A Coulomb centre in an anisotropic trap

A particle in three dimensions has H = p₁² + (4/9)p₂² + 4p₃² − 2/r + x²/16 + 4y² + 4z², with ħ = 1 and momenta p₁, p₂, p₃ along x, y, z. Enclose its lowest energy E₀.

Bounds are rounded outwards (lower ones down, upper ones up). Gaps and percentages come from the rounded numbers as printed.

Split the coefficient of pᵢ² as sᵢ² + tᵢ². Expanding Σ‖(sᵢ∂ᵢ + κxᵢ/r)ψ‖² ≥ 0 gives Σsᵢ²pᵢ² ≥ (κ/r)Σsᵢ(1 − xᵢ²/r²) − κ², and the last sum is at least that of the two smallest sᵢ, so κ can be set to cancel the Coulomb term. The rest of each kinetic term goes to the trap, as t²p² + w²x² ≥ tw.

All of the kinetic energy: s = (1, 2/3, 2) needs κ = 2/(2/3 + 1) = 6/5, so E₀ ≥ −36/25 = −1.44.

One share for all axes: s = (4/5, 8/15, 8/5) leaves t = (3/5, 2/5, 6/5), and needs κ = 2/(8/15 + 4/5) = 3/2, so E₀ ≥ −9/4 + 3/20 + 4/5 + 12/5 = 11/10 = 1.1.

A share for each axis: s = (1, 8/15, 6/5) leaves t = (0, 2/5, 8/5), and needs κ = 2/(8/15 + 1) = 30/23, so E₀ ≥ −900/529 + 4/5 + 16/5 = 1216/529 > 2.29.

A radial state sees the averages over the axes, (49/27)(−∇² + V) with V = 1161r²/784 − 54/(49r); call the bracket's lowest level ε. The state ψ = e^(−a²r²/2) has ⟨rⁿ⁺²⟩/⟨rⁿ⟩ = (n + 3)/(2a²) and ⟨r⟩ = 2/(√π·a), and kinetic energy 3a²/2. So ⟨−∇² + V⟩ = 3a²/2 + 3483/(1568a²) − 108a/(49√π), which has a minimum near a = 1.22, and a = 5/4 gives ε ≤ 75/32 + 3483/2450 − 135/(49√π) < 2.22. Hence, from the unrounded value, E₀ ≤ (49/27)ε ≤ 49201/7200 − 5/√π < 4.02.

So 2.29 ≤ E₀ ≤ 4.02, a gap of 45% of the kinetic energy (3.81). Numerically (uncertified) E₀ ≈ 3.045. On the same scale the lower bounds −1.44, 1.10 and 2.29 miss it by 118%, 51% and 20%, and the upper by 26%.